Raising a lower bound a few operators at a time: the π electrons of carbonyl ylide with its C3–H7 bond stretched to 1.70 Å

Carbonyl ylide (C₂H₄O, SMILES C=[O+][CH2-], with its heavy atoms numbered from the left), with its C3–H7 bond stretched from 1.07 to 1.70 Å. Bond lengths in Å: C1–O, O–C3 1.29. We keep 4 electrons in 3 atom-centred combinations of RHF/6-31G orbitals, and freeze the other 20. They are 1 = p(C1), 2 = p(O), 3 = p(C3).

Let a_p and b_p remove an up and a down electron from orbital p, and E_pq = a_p†a_q + b_p†b_q. Then H = Σ h_pq E_pq + ½ Σ (pq|rs) (E_pq E_rs − δ_qr E_ps) is defined by these rounded integrals, with h_pq = h_qp and (pq|rs) = (qp|rs) = (rs|pq). Any others are set to zero. That can drop small repulsion integrals. With that and the rounding, this H is only a model of the active space. Energies are in millihartree.
h11 = −1298, h22 = −1910, h33 = −1300, h12 = −127, h13 = −11, h23 = −129
(11|11) = 588, (11|22) = 348, (11|33) = 211, (22|22) = 850, (22|33) = 349, (33|33) = 594
(12|12) = 4, (23|23) = 4
(11|12) = −2, (11|13) = 9, (11|23) = −3, (22|12) = −16, (22|13) = 8, (22|23) = −16, (33|12) = −3, (33|13) = 9, (33|23) = −2

E₀ is the lowest energy of this finite-basis H for 4 electrons with total spin 0. ⟨H⟩ is linear in the moments γ_pq = ⟨E_pq⟩ and Γ(pq|rs) = ⟨E_pq E_rs⟩ − δ_qr γ_ps, the spin-free one- and two-electron reduced density matrices (RDMs). As H is real, we can take the state to be real, with γ_pq = γ_qp and Γ(pq|rs) = Γ(rs|pq) = Γ(qp|sr). Minimizing ⟨H⟩ over all values of the moments that meet a chosen set of necessary conditions is a semidefinite program, and gives a lower bound (the variational 2-RDM method, or bootstrap).

Our operators are the excitations E_pq, the triplet excitations M_pq = √6 b_p†a_q, the singlet pairs S_pq = b_q a_p + b_p a_q, the triplet pairs T_pq = √6 a_q a_p, the hole pairs S† and T†, and c_p = √2 a_p and c†. The square roots only clear fractions. Averaging a state over all directions of its spin leaves γ and Γ unchanged, so we always do so, for trial states too. Then γ and Γ determine the averages of our operators' products. Normal ordering gives
⟨E_pq†E_rs⟩ = δ_pr γ_qs + Γ(qp|rs)
⟨M_pq†M_rs⟩ = 3δ_pr γ_qs − Γ(qp|rs) − 2Γ(qs|rp)
⟨S_pq†S_rs⟩ = Γ(pr|qs) + Γ(ps|qr)
⟨c_p†c_q⟩ = γ_pq
For holes, replace γ_pq by 2δ_pq − γ_pq, and add 2δ_pq w_rs + 2δ_rs w_pq − δ_ps w_rq − δ_rq w_ps to each Γ(pq|rs), where w = δ − γ.

The N-representability conditions that we impose are:
- Sum rules, two for the number of electrons and one for the total spin: R = Σ γ_pp − 4, R_pq = Σ_r Γ(pq|rr) − 3γ_pq and V_pq = Σ_r Γ(pr|rq) are zero.
- Box bounds: 0 ≤ γ_pp ≤ 2, 0 ≤ Γ(pp|qq) ≤ 4, and any other γ is within ±1 and Γ within ±2.
- ⟨A†A⟩ ≥ 0 for each single operator A above.
- The square O†O has ⟨O†O⟩ ≥ 0 for every real combination O of the operators in a chosen basis, so that their moment matrix ⟨A†B⟩ is positive semidefinite. It has a block for each type of operator, and the constant 1 counts as type E. Complete blocks give the P (S, T), Q (S†, T†) and G (E, M) conditions. With only two holes, Q alone would already be exact.

This H is small enough to diagonalize, so we do that first. To make a trial state, we take the main kets of the exact lowest state, and optimize and round their amplitudes. This trial state, which we don't normalize, gives an upper bound. In its kets, pq creates the singlet pair a_p†b_q† + a_q†b_p†, and pp creates a_p†b_p†.
ψ = 20|13 22⟩ − 13|11 23⟩ − 12|12 33⟩ − 8|11 22⟩ − 7|11 33⟩ − 7|22 33⟩
Its energy is U ≈ −4166.242, and its correlation energy, counted from the determinant of its most occupied natural orbitals, is 58. The orbitals hold 1.25, 1.54 and 1.20 electrons, each rounded separately. By the gap we mean U minus the lower bound, and by a gain or loss a rise or fall of the lower bound. We also solve with complete blocks beforehand, and use that bound and E₀ to judge our progress and decide when to stop.

We start with an empty basis. The bound is then −4673.

At each step we look for single operators or small groups that would rule out the current minimizer, and shortlist them, mainly by cheap estimates that use ψ. We try each candidate by solving again, and keep the one that raises the bound most per operator. Those that we show or work through are picked afterwards: the winner, and a sample that favours large gains and violations. Choices are made before rounding, and ties or very near ties are broken arbitrarily. Gains, losses and computed bounds follow from the rounded gaps, so a very small gain or loss shows as zero. Moments, matrix entries, weights and other diagnostics are each rounded from unrounded values, so they can disagree in the last digits, or show as zero when small. Numbers are computed in floating point unless they are called proved. Proved bounds are rounded outwards, and the windows between them come from the printed numbers, as do percentages. By the minimizer we mean the optimal moments, taken near their analytic centre if they aren't unique.

The dual solution is a certificate: it writes ⟨H⟩ as the bound plus nonnegative terms, such as weighted squares. A term's slack is its value in ψ, so the slacks add up to the gap and show where the bound, or ψ, falls short. In a tight certificate, an operator's square can therefore have a large weight only if the operator nearly annihilates ψ. A certificate's split into squares isn't unique, so squares that we quote in different places can come from different splits.

Step 1. The gap is 507. We try 22 candidates, and show 12.
Terms with most slack, taking at most one from each block: 266(1 − γ12) has 123; 270(1 − γ23) has 122.
(a) The minimizer has Γ(12|22) = 2 (0.43 in ψ; coefficient −32 in ⟨H⟩, counting every term with this moment), γ11 = 1, γ12 = 1, γ22 = 2, Γ(12|21) = −1 and Γ(22|22) = 2. For O = E21 − 0.5 E22,
⟨O†O⟩ = [γ11 + Γ(12|21)] + 0.25[γ22 + Γ(22|22)] − [γ12 + Γ(12|22)] = 0.00 + 1.00 − 3.00 = −2.00, against 0.34 in ψ.
Adding E21 and E22 would constrain γ12 and Γ(12|22), whose box-bound terms have slack 123 + 44 = 167. They gain 77.
(b) The minimizer has Γ(11|12) = −1 (0.43 in ψ; coefficient −4 in ⟨H⟩), Γ(11|11) = 0 and Γ(11|22) = 2. For O = M12 + 0.9 M22 − 0.6 M11,
⟨O†O⟩ = [3γ22 − 2Γ(11|22) − Γ(12|21)] + 0.81[3γ22 − 3Γ(22|22)] + 0.36[3γ11 − 3Γ(11|11)] − 5.4Γ(12|22) − 1.2[3γ12 − 3Γ(11|12)] + 1.08[Γ(11|22) + 2Γ(12|21)] = 3.00 + 0.00 + 1.08 − 10.80 − 7.20 + 0.00 = −13.92, against 1.3 in ψ.
Adding M11, M12 and M22 would constrain γ12 and Γ(12|22), whose box-bound terms have slack 123 + 44 = 167. They gain 55.
(c) The minimizer has γ23 = 1 (0.55 in ψ; coefficient −258 in ⟨H⟩), γ13 = −1 and γ33 = 1. For O = c2† + 0.4 c1† + 0.4 c3†,
⟨O†O⟩ = [2 − γ22] + 0.16[2 − γ11] + 0.16[2 − γ33] − 0.8γ12 − 0.8γ23 − 0.32γ13 = 0.00 + 0.16 + 0.16 − 0.80 − 0.80 + 0.32 = −0.96, against 0.02 in ψ.
Adding c1†, c2† and c3† would constrain γ12, γ23 and γ13, whose box-bound terms have slack 123 + 122 + 11 = 256. They gain 326.
Gains from other candidates: the constant and E21 → 113; M12 and M22 → 55; M12, M22 and M32 → 110; S11† and S12† → 30; S11† and S22† → 8; S12† and S22† → 28; T13 and T23 → 188; c1† and c2† → 188; c2† and c3† → 188.
We keep c1†, c2† and c3†. The operator c3† + 1.4 c2† puts an electron into the bonding combination of p(C3) and p(O), φ3 + 1.4φ2 (where φ_p is orbital p), which already holds 1.95 electrons. So its square averages to only 0.16 in ψ, against 0.80 for c3† alone. The new certificate has c3† in the square of c2† + 0.87 c3† − 0.09 c1†, with weight 159.

Step 2. The gap is 180.8. We try 22 candidates, and show 12.
Terms with most slack: 26(2 − Γ(12|22)) has 41; 26(2 − Γ(22|23)) has 41.
(a) The minimizer has Γ(12|22) = 2 (0.43 in ψ; coefficient −32 in ⟨H⟩), γ11 = 1.28, γ12 = 0.59, γ22 = 1.52, Γ(11|22) = 1.80, Γ(12|21) = −0.59 and Γ(22|22) = 1.04. For O = S22† − 0.9 S12†,
⟨O†O⟩ = [4 − 4γ22 + 2Γ(22|22)] + 0.81[2 − γ11 − γ22 + Γ(11|22) + Γ(12|21)] − 1.8[2Γ(12|22) − 2γ12] = 0.00 + 0.33 − 5.08 = −4.75, against 0.80 in ψ.
Adding S12† and S22† would constrain Γ(12|22), whose box-bound term has slack 41. They gain 38.4.
(b) The minimizer has Γ(22|23) = 2 (0.43 in ψ; coefficient −32 in ⟨H⟩), Γ(22|33) = 1.72 and Γ(23|32) = −0.45. For O = M22 + M32,
⟨O†O⟩ = [3γ22 − 3Γ(22|22)] + [3γ22 − 2Γ(22|33) − Γ(23|32)] − 6Γ(22|23) = 1.44 + 1.57 − 12.00 = −8.99, against 0.34 in ψ.
Adding M22 and M32 would constrain Γ(22|23), whose box-bound term has slack 41. They gain 41.7.
Gains from other candidates: E21 and E22 → 34.5; E22 and E23 → 33.6; M11 and M12 → 3.9; M12 and M21 → 6.4; M21, M22 and M23 → 58.8; M32 and M33 → 3.9; S12 and S22 → 33.0; S11† and S12† → 19.8; S11† and S22† → 8.0; S22† and S23† → 37.7.
We keep M22 and M32. The operator M32 + 1.4 M22 puts an electron into the bonding combination of p(C3) and p(O), φ3 + 1.4φ2, which already holds 1.95 electrons. So its square averages to only 0.43 in ψ, against 1.8 for M32 alone. The new certificate has M32 in the square of M22 + 0.96 M32, with weight 4.9, and its cross terms with M32 supply −28 of the coefficient −32 of Γ(22|23) in ⟨H⟩.

Step 3. The gap is 139.1. We try 22 candidates, and show 8.
(a) The minimizer has Γ(12|22) = 2 (0.43 in ψ; coefficient −32 in ⟨H⟩), γ22 = 1.52, Γ(11|22) = 1.78, Γ(12|21) = −0.57 and Γ(22|22) = 1.04. For O = M12 + M22,
⟨O†O⟩ = [3γ22 − 2Γ(11|22) − Γ(12|21)] + [3γ22 − 3Γ(22|22)] − 6Γ(12|22) = 1.57 + 1.44 − 12.00 = −8.99, against 0.28 in ψ.
Adding M12 would constrain Γ(12|22) and Γ(12|23), whose box-bound terms have slack 41 + 2 = 43. It gains 43.5.
(b) The minimizer has γ11 = 1.26 and γ12 = 0.59. For O = S22† − 0.9 S12†,
⟨O†O⟩ = [4 − 4γ22 + 2Γ(22|22)] + 0.81[2 − γ11 − γ22 + Γ(11|22) + Γ(12|21)] − 1.8[2Γ(12|22) − 2γ12] = 0.00 + 0.35 − 5.08 = −4.73, against 0.80 in ψ.
Adding S12† and S22† would constrain Γ(12|22), whose box-bound term has slack 41. They gain 38.3.
(c) The minimizer has Γ(23|23) = −2 (0.07 in ψ; coefficient 4 in ⟨H⟩), γ33 = 1.22, Γ(22|33) = 1.74 and Γ(23|32) = −0.47. For O = M23 − 0.9 M32,
⟨O†O⟩ = [3γ33 − 2Γ(22|33) − Γ(23|32)] + 0.81[3γ22 − 2Γ(22|33) − Γ(23|32)] + 5.4Γ(23|23) = 0.65 + 1.26 − 10.80 = −8.89, against 2.5 in ψ.
Adding M23 would constrain Γ(23|23), whose box-bound term has slack 8. It gains 8.4.
Gains from other candidates: E11, E23 and E32 → 8.1; E21 and E22 → 34.3; M11 and M12 → 47.6; S12 and S22 → 32.8; S22 and S33 → 5.2.
We keep M12, which moves an electron from p(O) to p(C1) and flips its spin. The operator M12 + 1.3 M22 puts an electron into the bonding combination of p(C1) and p(O), φ1 + 1.3φ2, which already holds 1.96 electrons. So its square averages to only 0.32 in ψ, against 1.7 for M12 alone. The new certificate has M12 in the square of M22 + 0.88 M12 + 0.07 M32, with weight 5.3, and its cross terms with M12 supply −28 of the coefficient −32 of Γ(12|22) in ⟨H⟩.

If a square averages to −v at the minimizer, forcing it up to zero should raise the bound by about kv²/2, where k is its stiffness. A new operator often gains more than that, since it allows other squares too. One extra solve gives the stiffness of every square: 1/k = gᵀ(∇²Φ)⁻¹g, where g is the gradient of that average with respect to the independent moments, and Φ = −μ Σ log det is the interior-point solver's barrier, summed over the blocks and scalar inequalities, at the central path's point with μ = gap/200. These estimates can be a poor guide, so we leave them out at steps where box bounds account for much of the gap, and out of a step's table, or its set of worked examples, if that has an estimate far above the gap.

Step 4. The gap is 95.6. We try 22 candidates, and show 8.
Slack in each block or other part of the certificate, leaving out any that rounds to zero: box bounds 22, single operators 39, M 2, c† 33.
Terms with most slack: the square of c3† − 0.89 c1† + 0.19 c2† with weight 75 has 27; the square of S33† with weight 95 has 15.
(a) The minimizer has Γ(23|23) = −2 (0.07 in ψ; coefficient 4 in ⟨H⟩), γ22 = 1.52, γ33 = 1.20, Γ(22|33) = 1.73 and Γ(23|32) = −0.45. For O = M23 − 0.9 M32,
⟨O†O⟩ = [3γ33 − 2Γ(22|33) − Γ(23|32)] + 0.81[3γ22 − 2Γ(22|33) − Γ(23|32)] + 5.4Γ(23|23) = 0.59 + 1.26 − 10.80 = −8.95, against 2.5 in ψ.
Adding M23 would give the enlarged matrix the lowest eigenvalue −5.3, whose eigenvector's square has stiffness 0.75, which suggests a gain of 11. It gains 8.5.
(b) The minimizer has Γ(12|12) = −2 (0.06 in ψ; coefficient 4 in ⟨H⟩), γ11 = 1.27, Γ(11|11) = 0.55, Γ(13|13) = 0, Γ(22|22) = 1.05 and Γ(33|33) = 0.40. For O = S22† + 0.7 S11† + 0.7 S33†,
⟨O†O⟩ = [4 − 4γ22 + 2Γ(22|22)] + 0.49[4 − 4γ11 + 2Γ(11|11)] + 0.49[4 − 4γ33 + 2Γ(33|33)] + 2.8Γ(12|12) + 2.8Γ(23|23) + 1.96Γ(13|13) = 0.02 + 0.01 + 0.00 − 5.60 − 5.60 + 0.00 = −11.17, against 0.8 in ψ.
Adding S11†, S22† and S33† would give eigenvalue −5.7 and stiffness 0.23, so we expect 3.7. They gain 16.0.
(c) The minimizer has Γ(12|21) = −0.60. For O = E21 + 0.9 E12,
⟨O†O⟩ = [γ11 + Γ(12|21)] + 0.81[γ22 + Γ(12|21)] + 1.8Γ(12|12) = 0.67 + 0.75 − 3.60 = −2.18, against 1.5 in ψ.
Adding E12 and E21 would give eigenvalue −1.2 and stiffness 27, so we expect 19. They gain 4.8.
Gains from other candidates: E11, E23 and E32 → 8.1; M11 → 4.1; M21 → 8.3; M33 → 4.1; S22 and S33 → 5.3.
We keep M23, which moves an electron from p(C3) to p(O) and flips its spin.

Step 5. The gap is 87.1. We try 22 candidates, and show 8.
The off-diagonal moments that lower the minimizer's energy most, relative to ψ, are γ23 = 0.61 (0.55 in ψ; coefficient −258 in ⟨H⟩), γ12 = 0.59 (0.54 in ψ; coefficient −254 in ⟨H⟩) and Γ(12|12) = −2 (0.06 in ψ; coefficient 4 in ⟨H⟩).
add | lowest eigenvector of the enlarged matrix | eigenvalue −v | eigenvector's square in ψ | k | kv²/2 | gain
E11, E23 | 0.8 E23 − 0.6 E11 | −0.80 | 0.33 | 9.3 | 3.0 | 1.6
E12, E21 | 0.7 E21 + 0.7 E12 | −1.2 | 0.83 | 30 | 22 | 4.6
E12, E21, E33 | 0.6 E21 + 0.6 E12 − 0.5 E33 | −2.9 | 0.12 | 5.3 | 22 | 8.4
M13 | 0.7 M13 + 0.6 M23 + 0.4 M12 + 0.1 M22 + … | −4.4 | 0.34 | 1.0 | 10 | 4.4
M21 | 0.7 M21 − 0.7 M12 + 0.2 M32 − 0.1 M22 + … | −5.3 | 0.78 | 4.6 | 65 | 13.0
M33 | 0.6 M33 − 0.6 M32 + 0.5 M12 − 0.3 M23 + … | −3.8 | 2.0 | 0.72 | 5.2 | 4.1
S11, S22 | 0.8 S11 + 0.7 S22 | −2.5 | 1.8 | 8.4 | 26 | 4.9
S11†, S22† | 0.7 S11† + 0.7 S22† | −4.0 | 0.25 | 10 | 80 | 8.0
We keep M21, which moves an electron from p(C1) to p(O) and flips its spin. To see why M23 and M21 go together, note that M23|12 33⟩ = −M21|11 23⟩. These kets have amplitudes −12 and −13 in ψ, so they cancel in M23 + 0.92 M21. Its square averages to 0.34 in ψ, against 0.73 for M23 alone. The new certificate has M21 in the square of M23 + 0.96 M21 − 0.4 M22 − 0.04 M12 + …, with weight 20, and its cross terms with M21 supply all of the coefficient 4 of Γ(12|12) in ⟨H⟩.

Step 6. The gap is 74.1. We try 22 candidates, and show 12.
(a) The minimizer has Γ(11|12) = −0.77 (0.43 in ψ; coefficient −4 in ⟨H⟩). For A = S11† and B = S12†,
⟨A†A⟩ = 4 − 4γ11 + 2Γ(11|11) = 0
⟨A†B⟩ = −2γ12 + 2Γ(11|12) = −2.69, ⟨B†B⟩ = 2 − γ11 − γ22 + Γ(11|22) + Γ(12|21) = 0.42
So O = A + 0.9B has ⟨O†O⟩ = −4.5, against 0.04 in ψ.
Adding S11† and S12† would give eigenvalue −2.5 and stiffness 2.7, so we expect 8.4. They gain 2.7.
(b) The minimizer has Γ(12|33) = 2 (0.75 in ψ; coefficient −6 in ⟨H⟩), Γ(13|32) = 0.27 (−0.87 in ψ; coefficient 0 in ⟨H⟩), γ33 = 1.21, Γ(11|33) = 1.44, Γ(13|31) = 0.12, Γ(22|33) = 1.77 and Γ(23|32) = −0.55. For O = M13 + M23,
⟨O†O⟩ = [3γ33 − 2Γ(11|33) − Γ(13|31)] + [3γ33 − 2Γ(22|33) − Γ(23|32)] − 2[2Γ(12|33) + Γ(13|32)] = 0.63 + 0.64 − 8.54 = −7.27, against 0.19 in ψ.
Adding M13 would give eigenvalue −4.5 and stiffness 0.66, so we expect 6.7. It gains 4.6.
Gains from other candidates: E11, E21 and E33 → 2.4; E11 and E32 → 1.4; E12 and E33 → 1.5; M11 → 4.4; M31 → 4.6; M33 → 4.4; S12, S13 and S23 → 2.9; S11†, S12† and S13† → 3.7; S11† and S22† → 7.7; S22† and S33† → 8.3.
We keep M13, which moves an electron from p(C3) to p(C1) and flips its spin. The new certificate has M13 in the square of M22 + 0.84 M13 + 0.69 M12 + 0.69 M23, with weight 0.57, and its cross terms with M13 supply −1.3 of the coefficient −6 of Γ(12|33) in ⟨H⟩.

Step 7. The gap is 69.5. We try 22 candidates, and show 8.
add | eigenvector | −v | in ψ | k | kv²/2 | gain
E11, E23, E33 | 0.7 E11 − 0.6 E23 − 0.4 E33 | −0.15 | 0.13 | 370 | 4.2 | 6.7
M11 | 0.6 M21 + 0.5 M11 + 0.5 M13 + 0.3 M22 + … | −0.29 | 0.10 | 0.24 | <0.1 | 13.2
M31 | 0.7 M31 + 0.5 M21 − 0.4 M32 + 0.2 M12 + … | −0.78 | 0.021 | 0.46 | 0.1 | 42.5
M33 | 0.5 M21 − 0.5 M33 + 0.5 M13 + 0.4 M12 + … | −0.37 | 0.095 | 0.16 | <0.1 | 13.2
S11, S12, S13 | 0.7 S11 − 0.5 S12 + 0.4 S13 | −0.26 | 0.059 | 0.25 | <0.1 | 0.0
S13†, S22† | S22† − 0.2 S13† | −0.033 | 0.032 | 4100 | 2.2 | 2.2
S22†, S33† | 0.7 S22† − 0.7 S33† | −0.19 | 0.001 | 590 | 11 | 8.4
S23†, S33† | 0.8 S33† + 0.6 S23† | −0.39 | 0.001 | 230 | 17 | 30.6
We keep M31, which moves an electron from p(C1) to p(C3) and flips its spin. Note that M31|11 23⟩ = −M32|13 22⟩. These kets have amplitudes −13 and 20 in ψ, so they cancel in M31 − 0.65 M32. Its square averages to 0.34 in ψ, against 0.88 for M31 alone. The new certificate has M31 in the square of M31 + 0.57 M21 − 0.55 M32 − 0.32 M22 + …, with weight 64, and its cross terms with M31 supply −210 of the coefficient −254 of γ12 in ⟨H⟩.

Step 8. The gap is 26.99. We try 19 candidates, and show 10.
Slack by part: single operators 5.2, M 21.8.
Terms with most slack: the square of M12 − 0.93 M32 − 0.7 M21 + 0.58 M23 + … with weight 13 has 18; the square of S22† with weight 42 has 5.
(a) The minimizer has Γ(22|22) = 1.058 (1.15 in ψ), γ11 = 1.24, γ12 = 0.531, γ22 = 1.529, Γ(11|22) = 1.76, Γ(12|21) = −0.53 and Γ(12|22) = 0.433. For O = S22† + 0.4 S12†,
⟨O†O⟩ = [4 − 4γ22 + 2Γ(22|22)] + 0.16[2 − γ11 − γ22 + Γ(11|22) + Γ(12|21)] + 0.8[2Γ(12|22) − 2γ12] = 0.000 + 0.074 − 0.157 = −0.083, against 0.012 in ψ.
Adding S12† and S22† would give eigenvalue −0.071 and stiffness 1400, so we expect 3.5. They gain 3.18.
(b) The minimizer has Γ(12|32) = 0.23 (0.18 in ψ; coefficient 0 in ⟨H⟩) and Γ(22|33) = 1.76 (1.71 in ψ). For A = M23, B = M11 and C = M12,
⟨A†A⟩ = 3γ33 − 2Γ(22|33) − Γ(23|32) = 0.70
⟨A†B⟩ = −Γ(11|23) − 2Γ(12|31) = 0.94, ⟨B†B⟩ = 3γ11 − 3Γ(11|11) = 2.28
⟨A†C⟩ = −3Γ(12|32) = −0.70, ⟨B†C⟩ = 3γ12 − 3Γ(11|12) = 0.35, ⟨C†C⟩ = 3γ22 − 2Γ(11|22) − Γ(12|21) = 1.59
So O = A − 0.5B + 0.5C has ⟨O†O⟩ = −0.15, against 0.073 in ψ.
Adding M11 would give eigenvalue −0.25 and stiffness 51, so we expect 1.6. It gains 10.82.
Gains from other candidates: M33 → 10.82; S11† and S12† → 4.12; S11† and S22† → 0.44; S11† and S33† → 0.57; S13† and S22† → 20.14; S13†, S22† and S33† → 20.14; S22† and S23† → 3.29; S22† and S33† → 0.37.
We keep M11, which flips the spin in p(C1). The operator M11 + 1.3 M21 puts an electron into the bonding combination of p(C1) and p(O), φ1 + 1.3φ2, which already holds 1.96 electrons. So its square averages to only 0.068 in ψ, against 2.1 for M11 alone. The new certificate has M11 in the square of M11 − 0.87 M12 + 0.84 M32 + 0.59 M21 + …, with weight 13, and its cross terms with M11 supply −68 of the coefficient −254 of γ12 in ⟨H⟩.

Step 9. The gap is 16.17. We try 15 candidates, and show 9.
Terms with most slack: the square of S22† with weight 57 has 7.1; the square of M21 − 0.88 M23 + 0.63 M31 + 0.59 M11 + … with weight 20 has 7.0.
(a) The minimizer has Γ(22|22) = 0.95 (1.15 in ψ). For A = S22†, B = S11† and C = S13†,
⟨A†A⟩ = 4 − 4γ22 + 2Γ(22|22) = 0
⟨A†B⟩ = 2Γ(12|12) = 0.05, ⟨B†B⟩ = 4 − 4γ11 + 2Γ(11|11) = 0
⟨A†C⟩ = 2Γ(12|32) = 0.41, ⟨B†C⟩ = −2γ13 + 2Γ(11|13) = 0.32, ⟨C†C⟩ = 2 − γ11 − γ33 + Γ(11|33) + Γ(13|31) = 0.95
So O = A + 0.7B − 0.5C has ⟨O†O⟩ = −0.33, against 0.009 in ψ.
Adding S11†, S13† and S22† gains 15.66.
(b) The minimizer has Γ(22|22) = 0.950 (1.15 in ψ), γ11 = 1.27, γ22 = 1.475, γ33 = 1.26, Γ(11|33) = 1.52, Γ(12|32) = 0.20 and Γ(13|31) = −0.05. For O = S22† − 0.4 S13†,
⟨O†O⟩ = [4 − 4γ22 + 2Γ(22|22)] + 0.16[2 − γ11 − γ33 + Γ(11|33) + Γ(13|31)] − 1.6Γ(12|32) = 0.000 + 0.150 − 0.320 = −0.170, against 0.003 in ψ.
Adding S13† and S22† gains 15.62.
(c) The minimizer has γ11 = 1.265, Γ(11|11) = 0.531 and Γ(12|12) = 0.023. For O = S11† − S22†,
⟨O†O⟩ = [4 − 4γ11 + 2Γ(11|11)] + [4 − 4γ22 + 2Γ(22|22)] − 4Γ(12|12) = 0.002 + 0.000 − 0.092 = −0.090, against 0 in ψ.
Adding S11† and S22† gains 0.77.
Gains from other candidates: S11† and S23† → 4.75; S11† and S33† → 2.35; S12† and S33† → 4.28; S13†, S22† and S33† → 15.67; S13† and S33† → 8.14; S22† and S23† → 7.14.
We keep S13† and S22†. Note that S22†|11 33⟩ = −S13†|13 22⟩. These kets have amplitudes −7 and 20 in ψ, so they cancel in S22† − 0.35 S13†. Its square averages to 0 in ψ, against 0.12 for S22† alone. The new certificate has S13† in the square of S22† − 0.34 S13†, with weight 193.

Step 10. The gap is 0.547. We try 10 candidates, and show 8.
Terms with most slack: the square of M31 + 0.5 M12 − 0.49 M13 − 0.47 M23 + … with weight 46 has 0.26.
add | eigenvector | −v | in ψ | k | kv²/2 | gain
S11† | 0.7 S11† + 0.5 S22† − 0.4 S13† | −0.0084 | 0.00003 | 980 | 0.035 | 0.035
S11†, S12†, S33† | 0.6 S33† + 0.5 S12† + 0.5 S11† + 0.2 S22† + … | −0.032 | 0.0009 | 650 | 0.33 | 0.351
S11†, S23† | 0.8 S11† + 0.5 S23† + 0.4 S22† − 0.1 S13† | −0.020 | 0.0001 | 470 | 0.094 | 0.174
S11†, S23†, S33† | 0.6 S33† + 0.5 S11† + 0.5 S23† + 0.3 S22† + … | −0.032 | 0.0001 | 640 | 0.33 | 0.351
S12†, S33† | 0.8 S33† + 0.5 S12† + 0.3 S22† − 0.1 S13† | −0.021 | 0.0014 | 540 | 0.12 | 0.197
S23† | S22† − 0.2 S13† + 0.2 S23† | −0.00095 | 0.000088 | 21000 | 0.009 | 0.022
S23†, S33† | 0.8 S33† + 0.5 S23† + 0.3 S22† − 0.1 S13† | −0.021 | 0.0004 | 850 | 0.19 | 0.351
S33† | 0.8 S33† + 0.5 S22† − 0.4 S13† | −0.0088 | 0.0011 | 1100 | 0.043 | 0.043
We keep S23† and S33†. The operator S23† + 1.4 S22† puts an electron into the bonding combination of p(C3) and p(O), φ3 + 1.4φ2, which already holds 1.95 electrons. So its square averages to only 0.026 in ψ, against 0.43 for S23† alone. The new certificate has S23† in the square of S23† + 0.62 S33† + 0.52 S22† + 0.22 S13†, with weight 96, and its cross terms with S23† supply −42 of the coefficient −254 of γ12 in ⟨H⟩.

With 15 operators added, the bound is −4166.438 and the gap is 0.196. We stop here, because little is left to gain in this way.

Completing every block, which gives all of P, Q and G, would leave a gap of 0.196. Adding the T1 and T2 conditions as well, ⟨O†O + OO†⟩ ≥ 0 for every cubic O, would leave 0.196.

A cheaper search takes the candidate with the highest score per operator at each step, without trying the others. Let −v be the lowest eigenvalue that the candidate's block would have at the minimizer, and s the average in ψ of that eigenvector's square. To offset the factors √6, we divide the violations in blocks M, T and T† by 3 before comparing them. From the same start, each score picks up to 13 operators, and stops sooner if it finds no candidate that fits. These are its picks, and the gap after each:
By the violation v: S11† and S12† → 477; S22† → 469; S33† → 461; S23† → 429; S13† → 0.196.
By the relative violation v/(v + s): S12† and S23† → 505; S11† → 475; S13† → 450; S33† → 369; S22† → 0.196.
By their product v²/(v + s): S11† and S12† → 477; S22† → 469; S33† → 461; S23† → 429; S13† → 0.196.
The search above left 0.547 after 13 operators.

For a proof in whole numbers, we take the conditions that we chose, and leave out operators or split blocks wherever that loses little. We then search for whole numbers near their sum-of-squares certificate for 100⟨H⟩, by lattice reduction and simulated annealing, having found nothing good enough for 10⟨H⟩, 20⟨H⟩ or 40⟨H⟩. Each Gram matrix Z below is given by its lower triangle. It is positive semidefinite, since in Gaussian elimination every pivot is positive, and so Σ Z_AB ⟨A†B⟩ ≥ 0.

M13: 6769
M23: 3239 5530
M12: −4400 −2264 2872
M21: 0 2622 −67 2209
M22: −2123 −3380 1482 −1498 2082
M11: 466 −600 −246 −237 381 396
Pivots: 6769, 3980, 5.6, 230, 0.75, 0.31

S23†: 14335
S33†: 7550 14311
S22†: 1780 100 13302
S13†: 5533 −699 −3396 4871
Pivots: 14335, 10335, 13013, 0.73

Sum rules: −66945 R + 21933 R11 + 1290 R12 + 7842 R13 + 23791 R22 − 19400 R23 + 7834 R33 + 8654 V11 − 4588 V12 − 3246 V13 − 1649 V22 − 11200 V23 − 6756 V33
Subtract the averages of all these from 100⟨H⟩. For example, these coefficients of 100⟨H⟩ split as follows:
γ12: −25400 = −10464 (M) − 11066 (S†) − 3870 (sum rules)
γ13: −2200 = 18528 (M) + 2796 (S†) − 23526 (sum rules) + 2 (remainder)
γ23: −25800 = −46680 (M) − 37320 (S†) + 58200 (sum rules)
Γ(11|13): 1800 = −2796 (M) + 4596 (sum rules)
Γ(12|22): −3200 = 96 (M) − 3298 (sum rules) + 2 (remainder)
Γ(13|22): 1600 = −6242 (M) + 7842 (sum rules)
Γ(13|33): 1800 = −2796 (S†) + 4596 (sum rules)
Γ(22|23): −3200 = 20280 (M) + 7120 (S†) − 30600 (sum rules)
The remainder is −416644 + 2γ13 − γ22 + Γ(11|11) − 2Γ(12|12) + 2Γ(12|22) − 2Γ(12|23), which by the box bounds is at least −416660.
So E₀ ≥ −416660/100. The computed bound was −4166.438, so this shorter proof gives up 0.162.

With the trial state, we have proved −4166.600 ≤ E₀ ≤ −4166.241, a window of 0.359, or 0.62% of ψ's correlation energy. Our earlier diagonalization gave E₀ ≈ −4166.438, so the lower bound is off by 0.162 and the upper by 0.197.